Using the spin of an open shell in a 2-RDM bound: 7 electrons in 6 orbitals of NC···H···OCH₃ with H1 1.76 Å from C2 and 1.01 Å from O

The reacting complex NC···H···OCH₃, with H1 1.76 Å from C2 and 1.01 Å from O, in a straight line. Bond lengths in Å: C2–N 1.14. We keep 7 electrons in 6 atom-centred combinations of ROHF/6-31G orbitals of the doublet, and freeze the other 24. They are 1 = sp(O), 2 = s(H1), 3 = sp(O→H1), 4 = p(C2), 5 = p(N), 6 = sp(C2).

H = Σ h_pq E_pq + ½ Σ (pq|rs)(E_pq E_rs − δ_qr E_ps), where E_pq = a_p†a_q + b_p†b_q, and a and b annihilate up and down electrons. Our bounds are for this finite model, defined by these rounded integrals, with h_pq = h_qp, (pq|rs) = (qp|rs) = (rs|pq) and all others zero. Repulsion integrals under 2 were replaced by their mean field. All energies are in millihartree.
h11 = −3318, h22 = −2559, h33 = −3362, h44 = −2182, h55 = −1824, h66 = −2487, h12 = −119, h13 = −303, h14 = −3, h15 = 3, h16 = 5, h23 = −416, h24 = 5, h25 = 1, h26 = −128, h34 = −3, h36 = 10, h45 = −175, h46 = 8, h56 = −6
(11|11) = 895, (11|22) = 397, (11|33) = 742, (11|44) = 178, (11|55) = 128, (11|66) = 201, (22|22) = 841, (22|33) = 537, (22|44) = 295, (22|55) = 182, (22|66) = 365, (33|33) = 1008, (33|44) = 203, (33|55) = 141, (33|66) = 235, (44|44) = 637, (44|55) = 374, (44|66) = 579, (55|55) = 761, (55|66) = 350, (66|66) = 677
(12|12) = 11, (13|13) = 76, (23|23) = 18, (26|26) = 6, (45|45) = 5, (46|46) = 70, (56|56) = 5
(11|12) = 30, (11|13) = 4, (11|14) = −3, (11|16) = 5, (11|23) = −36, (11|26) = −8, (11|36) = 6, (11|45) = −2, (11|46) = 2, (22|12) = −47, (22|13) = 48, (22|23) = 40, (22|26) = −13, (22|45) = −6, (22|46) = −2, (33|12) = 2, (33|13) = 78, (33|14) = −2, (33|16) = 5, (33|23) = −16, (33|26) = −16, (33|36) = 9, (33|45) = −3, (44|12) = −14, (44|13) = 12, (44|16) = 2, (44|23) = 2, (44|26) = −16, (44|36) = 12, (44|45) = −6, (44|46) = −3, (55|12) = −6, (55|13) = 6, (55|16) = 2, (55|26) = −3, (55|36) = −3, (55|45) = −13, (66|12) = −19, (66|13) = 15, (66|23) = 2, (66|26) = −14, (66|36) = 16, (66|45) = −15
(12|13) = −14, (12|23) = −5, (12|46) = 2, (13|23) = 9, (13|26) = −2, (23|26) = −2, (23|36) = −2, (24|46) = −3, (34|46) = 2, (46|56) = −8

How cheaply can we narrow the window on the energy E of the lowest doublet, and how much comes from its spin alone? The variational 2-RDM (two-electron reduced density matrix) lower bound, or bootstrap, is a semidefinite program. Its unknowns are the one- and two-body moments (expectation values), and it minimizes ⟨H⟩ under conditions that the true state meets. The moments that it finds, the minimizer, need not be those of any state. They can be taken real, and averaged over spin rotations. For an open shell, averaging over rotations makes the program smaller but the bound weaker. We start with the sum rules ⟨N⟩ = 7, ⟨E_pq N⟩ = 7⟨E_pq⟩ and ⟨S²⟩ = ¾, and with ⟨O†O⟩ ≥ 0 for every O that removes two electrons (the P condition), adds two (Q) or moves one (G). Our plan from the start is to take the state with Sz = S in place of the average over rotations. In the first step we compare that with some cheap conditions, and then we set a target for the gap. At each later step we try further conditions, going on to larger ones, up to a limit, if none gains much. We shortlist them by their results, and from that list keep the cheapest that meets the target, or else the cheapest that gains at least half as much as the best.

For orbital 1, say, α1 = a1†a1, β1 = b1†b1, α1′ = 1 − α1, n1 = E11, m1 = 2 − n1, q1 = n1 − 1, S1 is its spin, and z1 and s1 project on zero and single occupation. A configuration lists the number of electrons in each orbital. The upper bound comes from a trial state, here the lowest doublet eigenvector, at −12857.813. Its main configurations, with their weights rounded down, are 211111 34.9%, 202111 22.6%, 211021 9.2%, 211201 6.7%, 202021 5.5%, 220111 5.1%. Numbers are computed in floating point unless they are called proved. Proved bounds are rounded outwards. Unproved energies and gains can be off by 1 in their last digit, as we round them so that they add up. Working uses the printed numbers, an expectation value given without working uses the unrounded moments, and a 0 may be a small number rounded.

Step 1. P, Q and G give −12866.108, which leaves a gap of 8.295. We show a few of the moments, rounded, in units of 10⁻⁴. We mostly pick ones that differ a lot from the trial state's, or that a test below depends on.
moment | meaning | trial state | minimizer
q6 | excess electrons in sp(C2) | 164 | 513
q2q6 | excess electrons in s(H1) times excess electrons in sp(C2) | −485 | −643
S2·S5 | spin correlation of s(H1) and p(N) | 41 | 87
S2·S6 | spin correlation of s(H1) and sp(C2) | −585 | −776
S4·S5 | spin correlation of p(C2) and p(N) | −5005 | −5054
S4·S6 | spin correlation of p(C2) and sp(C2) | 712 | 915
E62 | an electron from s(H1) to sp(C2) | 2754 | 2934
Against the trial state, the minimizer changes the terms of H that move no electrons by −9.99. Among the others, it saves most on moving an electron from s(H1) to sp(C2) (−7.14), then an electron from sp(O) to sp(O→H1) (−2.59).

In this step we search separately for inequalities that involve the total spin, and reserve up to two numbered tests for them, even if other kinds of test promise more. To find the other numbered tests, we scan thousands of simple inequalities and equations at the minimizer, and pick a few that it breaks, favouring short ones with a large estimated gain.

(1) Let T = S4 + S5, the spin of p(C2) and p(N), and R = S − T. They must couple to spin ½, so T·S = ½(S² + T² − R²) is 0 if T² = 0, and otherwise has these ranges: T² = ¾, −¼ to ¾; T² = 2, −½ to 1. So T² − T·S ≥ 0.
⟨T·R⟩ = ⟨S1·S4 + S2·S4 + S3·S4 + S4·S6 + S1·S5 + S2·S5 + S3·S5 + S5·S6⟩ = 3 + (−82) + 72 + 915 + (−6) + 87 + (−63) + (−858) = 68
With T·S = T² + T·R, ⟨T² − T·S⟩ = ⟨−T·R⟩ = −68, which is impossible. The trial state gives 139. Mixing in 68/207 ≈ 33% of the trial state would repair it, so alone it can close at most that much of the gap.

(2) W = 5 S4·S5 − 3 S4·S6 vanishes unless p(C2) has an unpaired electron. If only orbital 5 has one too, W ≥ −15/4, and if only 6 has, W ≥ −¾. If both have, W is ½ in the quartet and −4 or 3 in the doublets. So W ≥ −4 s4.
⟨4 s4 + 5 S4·S5 − 3 S4·S6⟩ = 4(6847) + 5(−5054) − 3(915) = −627, which is impossible. The trial state gives 266.

(3) An odd number of electrons in sp(O), s(H1), sp(O→H1) and sp(C2) leaves a net spin. With Y = m1 − q2 − q3 − q6 and T = S1 + S2 + S3 + S6, Y + 2Tz is odd, so its square is at least 1, and averaging over rotations gives 3Y² + 4T² ≥ 3.
⟨Y²⟩ = ⟨3 + m1 + 2 z1 − s2 − s3 − s6 − 2 m1q2 − 2 m1q3 − 2 m1q6 + 2 q2q3 + 2 q2q6 + 2 q3q6⟩ = 30000 + 304 + 2(15) − 5491 − 5653 − 8908 − 2(−61) − 2(182) − 2(214) + 2(−4040) + 2(−643) + 2(−33) = 180
⟨T²⟩ = ⟨¾ s1 + ¾ s2 + ¾ s3 + ¾ s6 + 2 S1·S2 + 2 S1·S3 + 2 S1·S6 + 2 S2·S3 + 2 S2·S6 + 2 S3·S6⟩ = ¾(275) + ¾(5491) + ¾(5653) + ¾(8908) + 2(−16) + 2(1) + 2(−51) + 2(−3799) + 2(−776) + 2(557) ≈ 7077
⟨3Y² + 4T² − 3⟩ = 3(180) + 4(7077) − 30000 = −1152, which is impossible. The trial state gives 37.

Erdahl's T1 condition is ⟨O†O + OO†⟩ ≥ 0 for any sum O of products of three annihilators. The three-body terms cancel. T2 is like T1, but for products of a creator followed by two annihilators. Braces limit O to some orbitals. Three sets in braces give the orbitals for each of O's three factors. Doublet or quartet limits O to that spin. We can ask that a few orbitals have a positive reduced density matrix, with only the electron numbers and spins that the other orbitals can complete. Its higher moments are new unknowns, shared with any other condition on those orbitals. Three-positivity is ⟨O†O⟩ ≥ 0 for every O with terms of degree one and three, with the three-body moments as new unknowns.
A condition's cost is its number of Lagrange multipliers: one for an equation or inequality, and r(r + 1)/2 for each spin block with r rows, which makes 2034 for P, Q and G. Its least eigenvalue is that of its matrix at the current minimizer, in the moments' units, with a row for each distinct product of operators. Its gain is the rise in the bound when we add it and solve again. A density matrix has a row for each allowed state. Higher moments are chosen to make the least eigenvalue as large as possible, even where kept conditions share them.
Instead of averaging over rotations, we can take the member |ψ⟩ of the multiplet with Sz = S. Its up and down moments are then separate unknowns, the sum rules say that N↑ − 4, N↓ − 3 and S₊ = Σ a_p†b_p annihilate it, and each block has one change in Sz instead of one spin.
To search for good orbitals for a type of condition, we estimate the gains of many choices, solve with up to three of the most promising, and list the best. Other candidates may just take the orbitals of a numbered test. In all we solve with 16 conditions, and list 10.
condition | cost | least eigenvalue | gain
(1) alone | 1 | – | 0.213
(1) for every choice of orbitals | 15 | – | 0.213
density matrix of {4,5,6} | 104 | −17 | 4.494
(2) for every choice of orbitals | 120 | – | 0.805
quartet T2 on {4,5,6}†{3,5,6}{4,5,6} | 171 | −87 | 1.548
T2 on {2,4,5,6}†{4,5}{4,5,6} | 606 | −200 | 3.128
density matrix of {1,2,3,6} | 846 | −1.2 | 2.674
T1 on {2,3,4,5,6} | 875 | −190 | 4.787
three-positivity on {4,5,6} | 1094 | −167 | 4.476
P, Q and G for Sz = S | 5772 | – | 6.714
Taking Sz = S gains most in this table, but we put a low cap on the others' cost. Adding all of T1 instead would gain 6.599 at a cost of 2695. As planned, we take Sz = S from now on, and the gap falls to 1.581. We set a target of 0.2.

Step 2. The unit is now 10⁻⁵.
moment | meaning | trial state | minimizer
α3 − β3 | spin density of sp(O→H1) | 12178 | 13072
α6 − β6 | spin density of sp(C2) | 88575 | 87604
S2·S6 | spin correlation of s(H1) and sp(C2) | −5850 | −6653
E62 | an electron from s(H1) to sp(C2) | 27540 | 28269
E23E62 | electrons from sp(O→H1) to s(H1) and from s(H1) to sp(C2) | 22045 | 22630

The negative eigenvalues of the whole T1 matrix, over spin orbitals, add up to −4395 in those units, with most weight on products of the orbitals 236 (9%), 456 (8%), 346 (6%) and 234 (6%). Those of T2 add up to −19118, led by 6†23 (3%), 2†26 (3%), 4†45 (3%) and 6†26 (2%).

(4) In a doublet, the spins of sp(O→H1) and sp(C2) are correlated equally along every axis, since S3·S6 − 3 S3z S6z has spin 2, which can't couple ½ to ½.
⟨S3·S6 − 3 S3z S6z⟩ = ⟨−½ α3α6 + ½ β3α6 + ½ α3β6 − a3†b6†b3a6 − ½ β3β6⟩ = −½(65661) + ½(54546) + ½(5728) − (−3694) − ½(2381) = −190, which is impossible.

(5) This tests the amplitude for moving an electron from sp(O→H1) to sp(C2) with the T1 operators u = b1b2b3 and v = b1b2b6, writing (u,v) for ⟨u†v + vu†⟩.
(u,u) = ⟨β1β2β3 + β1′β2′β3′⟩ = ⟨β1′ − β1′β2 − β1′β3 + β2β3⟩ = 2244 − 704 − 1668 + 124 = −4, which is already impossible
(v,v) = ⟨β1β2β6 + β1′β2′β6′⟩ = ⟨β1′ − β1′β2 − β1′β6 + β2β6⟩ = 2244 − 704 − 2129 + 922 = 333
(u,v) = ⟨−b6†b3β1′ + b6†b3β2⟩ = −(−85) + (−213) = −128
For O = 3u + v, (O,O) = 9(−4) + 333 + 6(−128) = −471, which is impossible. The trial state gives 81.

T2′ extends T2 by letting each of its two squares add its own single annihilators, on any of the same orbitals, to O. Spin-resolved P, Q and G count only the part of O|ψ⟩ whose spin equals its Sz = M ≥ 0. With O′ = [S₊, O] and O″ = [S₊, O′], its squared norm is ⟨O†O⟩ − ⟨O′†O′⟩/(2M + 2) + ⟨O″†O″⟩/(2(2M + 2)(2M + 3)). The quadrupole sum rules say that all two-body operators of spin 2 have zero expectation in a doublet.
We solve with 15 conditions, and list 10.
condition | cost | least eigenvalue | gain
(5) with any coefficients | 3 | −48 | 0.069
T2 on {1,2} | 116 | 616 | 0.000
quadrupole sum rules | 120 | – | 0.228
T1 on {2,5}{4,5}{4,6} | 292 | −115 | 0.209
T1 on {1,2,3,6} | 620 | −133 | 0.456
T2 on {1,2,3,4,5,6}†{5}{4,5} | 642 | −173 | 0.131
T2′ on {2,6}†{2,6}{3,6} | 744 | −82 | 0.075
spin-resolved Q | 786 | −84 | 0.081
spin-resolved P | 786 | −122 | 0.041
spin-resolved G | 3294 | −335 | 0.410
We keep the quadrupole sum rules, and the gap falls to 1.353.

Step 3.
moment | meaning | trial state | minimizer
q4q6 | excess electrons in p(C2) times excess electrons in sp(C2) | −793 | −1348
α3 − β3 | spin density of sp(O→H1) | 12178 | 12820
α6 − β6 | spin density of sp(C2) | 88575 | 87825
S2·S6 | spin correlation of s(H1) and sp(C2) | −5850 | −6463
E62 | an electron from s(H1) to sp(C2) | 27540 | 28124

The negative eigenvalues of T1 add up to −3713, led by 236 (8%), 456 (7%), 246 (6%) and 266 (6%). Those of T2 add up to −16012, led by 6†23 (3%), 4†26 (2%), 5†23 (2%) and 6†26 (2%).

(6) This tests the amplitude for moving an electron from sp(O→H1) to sp(C2) with the T1 operators u = b4b5b6, v = b3b4b5 and w = b1b5b6.
(u,u) = ⟨β4β5β6 + β4′β5′β6′⟩ = ⟨1 − β4 − β5 − β6 + β4β5 + β4β6 + β5β6⟩ = 5
(v,v) = ⟨β3β4β5 + β3′β4′β5′⟩ = ⟨1 − β3 − β4 − β5 + β3β4 + β3β5 + β4β5⟩ = 338
(w,w) = ⟨β1β5β6 + β1′β5′β6′⟩ = ⟨β1′ − β1′β5 − β1′β6 + β5β6⟩ = 2458
(u,v) = ⟨−b6†b3 + b6†b3β4 + b6†b3β5⟩ = 110
(u,w) = ⟨−b4†b1 + b4†b1β5 + b4†b1β6⟩ = −21
(v,w) = ⟨−b3†b4†b6b1⟩ = 176
For O = 20u − 6v + w, (O,O) = 400(5) + 36(338) + 2458 − 240(110) + 40(−21) − 12(176) = −12726, which is impossible. The trial state gives 3676. So alone it can close at most 12726/16402 ≈ 78% of the gap.

We solve with 15 conditions, and list 10.
condition | cost | least eigenvalue | gain
(6) alone | 1 | – | 0.037
(6) with any coefficients | 6 | −29 | 0.044
T2 on {1,2} | 116 | 603 | 0.000
T2 on {1,2,3,6}†{5}{4,5} | 292 | −144 | 0.082
T1 on {2,5}{4,5}{4,6} | 292 | −59 | 0.147
T1 on {1,2,3,6} | 620 | −129 | 0.370
spin-resolved Q | 786 | −42 | 0.089
spin-resolved P | 786 | −23 | 0.029
T2′ on {1,2,5,6}†{4,5}{4,5} | 950 | −79 | 0.064
spin-resolved G | 3294 | −164 | 0.364
We keep T1 on {1,2,3,6}, and the gap falls to 0.983.

Step 4. The unit is now 10⁻⁴.
moment | meaning | trial state | minimizer
α3 − β3 | spin density of sp(O→H1) | 1218 | 1262
α6 − β6 | spin density of sp(C2) | 8857 | 8813
S2·S6 | spin correlation of s(H1) and sp(C2) | −585 | −624
S3·S6 | spin correlation of sp(O→H1) and sp(C2) | 507 | 535
E62 | an electron from s(H1) to sp(C2) | 2754 | 2793
Against the trial state, the minimizer changes the terms of H that move no electrons by −0.01. Among the others, it saves most on moving an electron from s(H1) to sp(C2) (−1.62), then an electron from sp(O) to sp(O→H1) (−0.63).

The negative eigenvalues of T1 add up to −241, led by 456 (9%), 246 (6%), 346 (6%) and 236 (5%). Those of T2 add up to −1106, led by 4†45 (3%), 6†23 (3%), 6†45 (3%) and 4†56 (2%).

We solve with 20 conditions, and list 12.
condition | cost | least eigenvalue | gain
T2 on {1,2} | 116 | 57 | 0.000
T1 on {4,5}{4,5}{2,4,6} | 162 | −6.2 | 0.079
T1 on {2,4,5,6} | 620 | −7.4 | 0.201
spin-resolved P | 786 | −1.7 | 0.013
spin-resolved Q | 786 | −3.6 | 0.067
T2′ on {2,3,4,6}†{4,5}{4,5} | 950 | −9.3 | 0.078
T2 on {1,2,3,4,5,6}†{4,5}{4,5} | 972 | −9.7 | 0.103
T2′ on {4,5,6} | 1896 | −3.7 | 0.051
T2 on {2,3,4,6}†{4,5}{4,5,6} | 2136 | −11 | 0.146
T1 on {1,2,4,5,6} | 2660 | −12 | 0.364
spin-resolved G | 3294 | −9.9 | 0.253
T2 on {2,3,5,6}†{3,6}{2,3,5,6} | 5112 | −5.5 | 0.057
We keep T1 on {2,4,5,6}, and the gap falls to 0.782.

Step 5.
moment | meaning | trial state | minimizer
α3 − β3 | spin density of sp(O→H1) | 1218 | 1246
α6 − β6 | spin density of sp(C2) | 8857 | 8827
S2·S6 | spin correlation of s(H1) and sp(C2) | −585 | −615
S3·S6 | spin correlation of sp(O→H1) and sp(C2) | 507 | 530
E62 | an electron from s(H1) to sp(C2) | 2754 | 2782

The negative eigenvalues of T1 add up to −173, led by 346 (7%), 456 (7%), 246 (6%) and 356 (6%). Those of T2 add up to −866, led by 6†23 (3%), 4†45 (3%), 5†45 (2%) and 4†56 (2%).

We solve with 12 conditions, and list 10.
condition | cost | least eigenvalue | gain
spin-resolved Q | 786 | −2.6 | 0.059
spin-resolved P | 786 | −2.1 | 0.005
T2 on {2,3,6} | 1422 | −2.0 | 0.011
T1 on {1,2,4,5,6} | 2660 | −6.4 | 0.163
spin-resolved G | 3294 | −8.8 | 0.173
T2′ on {2,3,6}†{1,2,6}{1,2,3,6} | 5454 | −7.1 | 0.131
T2 on {1,2,3,4,5,6}†{4,5,6}{4,5,6} | 5598 | −9.2 | 0.122
all of T1 | 8610 | −16 | 0.490
T2′ on {2,4,5,6} | 9912 | −12 | 0.256
T2 on {1,2,3,5,6}†{2,3,4,6}{2,3,4,6} | 13140 | −9.3 | 0.220
We keep all of T1, and the gap falls to 0.292.

Step 6.
moment | meaning | trial state | minimizer
q4q6 | excess electrons in p(C2) times excess electrons in sp(C2) | −79 | −94
α3 − β3 | spin density of sp(O→H1) | 1218 | 1221
α6 − β6 | spin density of sp(C2) | 8857 | 8845
S2·S5 | spin correlation of s(H1) and p(N) | 41 | 48
E62 | an electron from s(H1) to sp(C2) | 2754 | 2762

The whole T1 matrix has hardly any negative part. The negative eigenvalues of T2 add up to −110, led by 6†23 (6%), 2†26 (4%), 3†23 (3%) and 2†23 (3%).

We solve with 10 conditions, and list 7.
condition | cost | least eigenvalue | gain
density matrix of {2,3,6} | 218 | – | 0.031
spin-resolved Q | 786 | −0.66 | 0.020
spin-resolved P | 786 | −0.03 | 0.000
T1 on {1,2,3,4,5} | 2660 | 0.25 | 0.000
spin-resolved G | 3294 | −1.4 | 0.044
T2′ on {1,2,3,4,6}†{2,6}{2,3,6} | 4530 | −0.60 | 0.009
T2 on {1,2,3,4,5,6}†{2,3,6}{1,2,4,6} | 33420 | −3.1 | 0.126
We keep T2 on {1,2,3,4,5,6}†{2,3,6}{1,2,4,6}, and the gap falls to 0.166.

That meets the target. All three spin-resolved conditions and the quadrupole sum rules, in place of our additions, would leave 0.942. Leaving out each addition in turn would lose 0.023, 0.000, 0.000, 0.169 and 0.126. So T1 on {1,2,3,6}, the costliest that the target can spare, could now be dropped, which would save 620 and leave a gap of 0.166. For comparison, P, Q and G for Sz = S would leave 0.350 with all of T1 at a cost of 8610, or 0.009 with all of T2′ at a cost of 109632.

For the conditions that we kept, the Lagrange multipliers write H as a constant plus terms with nonnegative expectation values (a sum-of-squares certificate, too long to print). Rounding them and the trial state, checking in exact arithmetic and rounding the result outwards proves −12857.980 ≤ E ≤ −12857.813.
Evaluating the certificate in the trial state shows where the remaining gap is, rounded so as to add up: 0.003 in P, 0.009 in Q, 0.050 in G, 0.047 in all of T1 and 0.057 in T2 on {1,2,3,4,5,6}†{2,3,6}{1,2,4,6}. The other conditions have under 0.001 each.